A moment hierarchy for spins 1/2 on a polyhedron of 20 triangles and 4 hexagons

All 20 sites have spin s = 1/2. H = Σ J Sᵢ·Sⱼ over 42 bonds:
J = 1 on the path 1–2–…–20, 1–4, 1–10, 2–4, 2–15, 3–5, 4–10, 5–7, 5–10, 5–17, 6–8, 7–9, 7–10, 8–20, 11–13, 11–14, 12–20, 13–15, 13–20, 15–19, 15–20, 16–19, 17–19, 18–20
It has 1,048,576 states and 8 site symmetries. Enclose its ground-state energy E₀.

Bounds are rounded outwards (lower ones down, upper ones up). Gaps and percentages come from the printed bounds.

Luttinger–Tisza. As a matrix, J + diag(μ) ⪰ 0 for μ = 1.41 on {1,3,6,9,12,14,16,18}, 3.48 on {2,8,11,17}, 1.61 on {4,7,13,19} and 3.35 on {5,10,15,20}. Then H + ½Σ μSᵢ² is a sum of squares, and E₀ ≥ −½Σ μ s(s+1) = −½(8×1.41×0.75 + 4×3.48×0.75 + 4×1.61×0.75 + 4×3.35×0.75) ≥ −16.8900. With s² instead, unentangled states have ⟨H⟩ ≥ −5.6300.

Or split H into solvable pieces and their symmetry images, and add up the minima. S(A) sums the spins on the sites A:
  0.5 S₅·S(3,4,6,7,10,17) ≥ −0.5×(1/2)×(3 + 1) = −1 [4 images]
  0.5 S₂·S(1,3,15) ≥ −0.5×(1/2)×(3/2 + 1) = −0.625; likewise S₈·S(6,9,20), S₁₁·S(10,12,14) and S₁₇·S(5,16,18)
  0.25 S(1,2,4)² ≥ 0.25×(1/2)×(3/2) = 0.1875 [8 images]
  0.25 S(1,4,10)² ≥ 0.25×(1/2)×(3/2) = 0.1875 [8 images]
Pairs in several pieces get their full J: 2×0.5 = 1 on 1–2, 1–4, 1–10, 2–4, 2–15, 4–5, 5–10 (and pairs equivalent by symmetry). Subtract the squares' s(s+1) terms, 12×0.75 = 9. So E₀ ≥ −4×1 − 4×0.625 + 8×0.1875 + 8×0.1875 − 9 = −12.5. Luttinger–Tisza's optimum would make 0.5 S₂·S(1,3,15) ≈ −1.06, below its minimum.

From above, couple spins of sizes a and b to c (a ⊗ b → c), step by step. In a coupled state Sᵢ acts as gᵢS(A) (projection theorem), with g = 1 at first. Joining A to B adds the energy K times the product S(A)·S(B), where K = Σ J gᵢgⱼ over the bonds between them:
  Align S(1,3) to 1: g = 1/2.
  Align S(2,4) to 1: g = 1/2, inner bonds 1×0.25 = 0.25.
  Align S(5,9) to 1: g = 1/2.
  Align S(7,10) to 1: g = 1/2, inner bonds 1×0.25 = 0.25.
  Align S(13,15) to 1: g = 1/2, inner bonds 1×0.25 = 0.25.
  Align S(14,20) to 1: g = 1/2.
  Align S(16,18) to 1: g = 1/2.
  Align S(17,19) to 1: g = 1/2, inner bonds 1×0.25 = 0.25.
  S(1,3) with S(2,4), 1 ⊗ 1 → 0: product (0 − 2 − 2)/2 = −2, K = 4×1×(1/2)×(1/2) = 1, energy −2.
  S₁₁ with S₁₂, 1/2 ⊗ 1/2 → 0: product (0 − 0.75 − 0.75)/2 = −0.75, K = 1, energy −0.75.
  S₆ with S₈, 1/2 ⊗ 1/2 → 0: product (0 − 0.75 − 0.75)/2 = −0.75, K = 1, energy −0.75.
  S(16,18) with S(17,19), 1 ⊗ 1 → 0: product (0 − 2 − 2)/2 = −2, K = 4×1×(1/2)×(1/2) = 1, energy −2.
  S(5,9) with S(7,10), 1 ⊗ 1 → 0: product (0 − 2 − 2)/2 = −2, K = 4×1×(1/2)×(1/2) = 1, energy −2.
  S(13,15) with S(14,20), 1 ⊗ 1 → 0: product (0 − 2 − 2)/2 = −2, K = 4×1×(1/2)×(1/2) = 1, energy −2.
So E₀ ≤ 4×0.25 − 4×2 − 2×0.75 = −8.5, with S = 0.

Matrix-product states of spin 0 keeping 10, 30, 100 and 233 multiplets (3 s) certify E₀ ≤ −9.3613, −9.4533, −9.5109 and −9.5109. From below, minimize ⟨H⟩ over moments that obey ⟨O†O⟩ ≥ 0 for O in a growing span of operators, and two commutator conditions that any ground state meets. Quadratics are Sᵢ·Sⱼ, Sᵢ×Sⱼ and the symmetric traceless tensors SᵢᵃSⱼᵇ. Gaps are relative to the best trial energy, −9.5109:
  the identity and the 20 spins, which is Luttinger–Tisza with the best μ (33 moments, <0.1 s): E₀ ≥ −16.8587, gap 77%
  + quadratics on the 42 bonds (328 moments, 0.2 s): E₀ ≥ −10.5059, gap 10%
  + quadratics on 108 pairs within distance 2 (1423 moments, 2 s): E₀ ≥ −10.1848, gap 7.1%
  + quadratics on all 190 pairs (1955 moments, 9 s): E₀ ≥ −10.0639, gap 5.8%
  + ⟨[H, Sᵢ·Sⱼ×Sₖ]⟩ = 0 (1955 moments, 9 s): E₀ ≥ −10.0248, gap 5.4%
  + ⟨[O†, [H, O]]⟩ ≥ 0 (1955 moments, 37 s): E₀ ≥ −9.9603, gap 4.7%
So −0.49802 ≤ E₀/20 ≤ −0.47554. Entanglement gains at least −5.63 + 9.5109 = 3.8809, and the enclosure's width, 0.4494, is 12% of that.

The quadratics gain 6.7948 in reaching −10.0639. That bound falls to −10.2467 (3% of the gain lost) without Sᵢ·Sⱼ, falls to −10.2001 (2% of the gain lost) without Sᵢ×Sⱼ and falls to −10.0923 (under 1% of the gain lost) without the tensors.

Uncertified mean ⟨Sᵢ·Sⱼ⟩ in the last relaxation (trial state in brackets), for 54 of the 190 pairs:
  distance 1: −0.372 (−0.398) on 8 pairs like 1–2, −0.283 (−0.458) on 8 pairs like 1–4, −0.250 (−0.126) on 8 pairs like 1–10, −0.013 (0.192) on 4 pairs like 2–4, −0.297 (−0.301) on 4 pairs like 2–15, −0.144 (−0.036) on 8 pairs like 4–5, −0.164 (−0.465) on 2 pairs like 5–10
  distance 2: 0.150 (0.178) on 4 pairs like 1–3
  distance 3: −0.063 (−0.071) on 4 pairs like 1–6
  distance 4: 0.026 (0.051) on 4 pairs like 1–18
The pieces' gap of 31% arises as the trial state's unrounded correlations give 0.5 S₅·S(3,4,6,7,10,17) ≈ −0.54 against −1, 0.5 S₂·S(1,3,15) ≈ −0.55 against −0.625, 0.25 S(1,2,4)² ≈ 0.23 against 0.1875 and 0.25 S(1,4,10)² ≈ 0.25 against 0.1875.

With ⟨H⟩ at most the trial energy, quadratics and commutators certify that in any ground state ⟨Sᵢ·Sⱼ⟩, averaged over the 4 pairs like 2–4, is in [−0.396, 0.238], which leaves its sign open. Likewise S(S+1) ≤ 5, so the total spin is at most 1.